How a potential on C5 polarizes the rest of pyrazinium

Pyrazinium, C₄H₅N₂⁺, is the planar ring NH–CH–CH–N–CH–CH, numbered 1 to 6 in that order. The ring atoms lie on a circle in the yz plane, with z pointing from its centre to N1 and numbers increasing from +z towards +y, and outside bonds are radial. Its bonds, and their symmetric copies, are N1–C2 = 1.34, C2–C3 = 1.40, C3–N4 = 1.33, N–H = 1.01 and C–H = 1.09 Å. Ĥ is the Coulomb Hamiltonian of 6 π electrons (36 more are frozen) in 6 orbitals: π₁² π₂² π₃² of Hartree–Fock (RHF) in cc-pVDZ, and the 3 virtual π combinations closest to the STO-3G space. Its rounded integrals define a finite-basis problem, not the continuum one. Energies are in Eh, with totals counted from E(RHF) = −263.053 Eh. The Fock levels are π₁ −0.824 (48% on N1), π₂ −0.671 (42% on N4), π₃ −0.569 (27% each on C2 and C6), π₄ −0.073 (29% on N4), π₅ −0.003 (27% each on C3 and C5) and π₆ 0.200. Percentages are uncertified weights of orbitals on atoms and, below, of vectors in excitations i → a of the RHF determinant (only the largest are listed).

ψ is the lowest of 95 ¹A₁ states (in C₂v), with energy E₀. Let O_b be the number of π electrons on atom b, in Löwdin-orthogonalized projections of the valence STO-3G functions. Adding −εO_a to Ĥ, where a is C5, changes ⟨O_b⟩ by εR_b to first order. Bound R_b, first when b is C3. Bounds are rounded outwards. Widths are taken from the printed bounds; other table entries, intermediate steps and diagnostics use unrounded values.

As an exception, the self-response's ratio to the uncoupled one comes from the printed numbers. Its range is rounded outwards.

R_b = 2⟨f|K⁻¹|g⟩, where K = Ĥ − E₀, and f and g are the parts of O_aψ and O_bψ orthogonal to ψ. An untimed diagonalization, then verified, supplies ψ and the gap in K ⪰ Δ for each symmetry in which f has a part:
symmetry | states | lowest state | Δ | f consists of | ‖f‖ | ‖g‖ | ⟨f, g⟩
¹A₁ | 94 | 34% π₃ → π₅ | 0.349 | 46% π₃ → π₅ and 29% π₂ → π₆ | 0.4284 | 0.4284 | 0.1835
¹B₂ | 80 | 62% π₃ → π₄ | 0.232 | 38% π₃ → π₆ and 35% π₂ → π₅ | 0.4238 | 0.4238 | −0.1796

For any x and y, with residuals r = f − Kx and s = g − Ky, J = ⟨f, y⟩ + ⟨x, s⟩ is off by ⟨r|K⁻¹|s⟩. As ‖2K⁻¹ − 1/Δ‖ ≤ 1/Δ, R_b lies in 2J + (⟨r, s⟩ ± ‖r‖‖s‖)/Δ, summed over symmetries (Barnsley–Robinson). With x = y = 0 this is (0.1835 ± 0.4284×0.4284)/0.349 + (−0.1796 ± 0.4238×0.4238)/0.232 ≈ [−1.55, 1.06]. Taking x = f/ω, with f's mean excitation energy ω = 0.508 and 0.521, and y likewise, gives 0.0332 + (0.01705 ± 0.1306×0.1306)/0.349 + (−0.006608 ± 0.08129×0.08129)/0.232 ≈ [−0.03, 0.14]. Later rows make J stationary in larger spaces: the span of O_cψ over all atoms c, or excitations of the determinant. Widths are relative to the uncertified R_b = 0.0762.
x and y | dimension | ms | 2J | centre shift | ± | R_b | relative width | R_a
x = y = 0 | 0 | 2 | 0 | −0.248 | 1.3 | [−1.55, 1.06] | 3430% | [0.00, 2.61]
x ∝ f, y ∝ g | 2 | 2 | 0.033 | 0.02 | 0.077 | [−0.03, 0.14] | 223% | [1.41, 1.57]
span of all O_cψ | 5 | 3 | 0.035 | 0.021 | 0.064 | [−0.01, 0.13] | 184% | [1.42, 1.56]
singles | 9 | 2 | 0.11 | −0.169 | 0.512 | [−0.58, 0.46] | 1360% | [1.23, 2.27]
up to doubles | 54 | 2 | 0.078 | −0.064 | 0.324 | [−0.32, 0.34] | 866% | [1.35, 2.01]
up to triples | 119 | 3 | 0.0771 | −0.009 | 0.025 | [0.043, 0.094] | 67% | [1.489, 1.540]
up to quadruples | 164 | 3 | 0.0763 | −0.0015 | 0.0064 | [0.068, 0.082] | 18% | [1.494, 1.508]
up to quintuples | 173 | 3 | 0.0762173 | 0.0000391 | 0.0000391 | [0.076217, 0.076296] | 0.10% | [1.496394, 1.496473]

2J is no bound off the diagonal: it is too high in the row 'singles' and too low in 'x ∝ f, y ∝ g'. Pooling the symmetries, with one gap and total norms, would make the doubles' interval 1.2 times as wide. The 5 vectors made from the correlated ψ give an interval 4.7 times narrower than the 54 excitations of the determinant.

For all atoms, beside the uncertified sum over uncoupled RHF orbitals:
b | bonds from C5 | ⟨f, g⟩ | uncoupled | x ∝ f, y ∝ g | span of all O_cψ | up to quintuples | first of all the trial spaces to fix the sign
C5 | 0 | 0.3631 | 1.441 | [1.41, 1.57] | [1.42, 1.56] | [1.496394, 1.496473] | x ∝ f, y ∝ g
N4 | 1 | −0.1696 | −0.572 | [−0.69, −0.57] | [−0.678, −0.582] | [−0.643138, −0.643094] | x ∝ f, y ∝ g
C6 | 1 | −0.1705 | −0.583 | [−0.79, −0.59] | [−0.77, −0.60] | [−0.689332, −0.689269] | x ∝ f, y ∝ g
N1 | 2 | 0.0032 | 0.012 | [−0.02, 0.11] | [−0.02, 0.10] | [0.04755, 0.04788] | up to triples
C3 | 2 | 0.0039 | 0.025 | [−0.03, 0.14] | [−0.01, 0.13] | [0.076217, 0.076296] | up to triples
C2 | 3 | −0.0301 | −0.323 | [−0.37, −0.17] | [−0.37, −0.20] | [−0.288017, −0.287954] | x ∝ f, y ∝ g

The signs provably alternate with the number of bonds. By the best bounds on R_a, the self-response is 1.03 to 1.04 times the uncoupled one.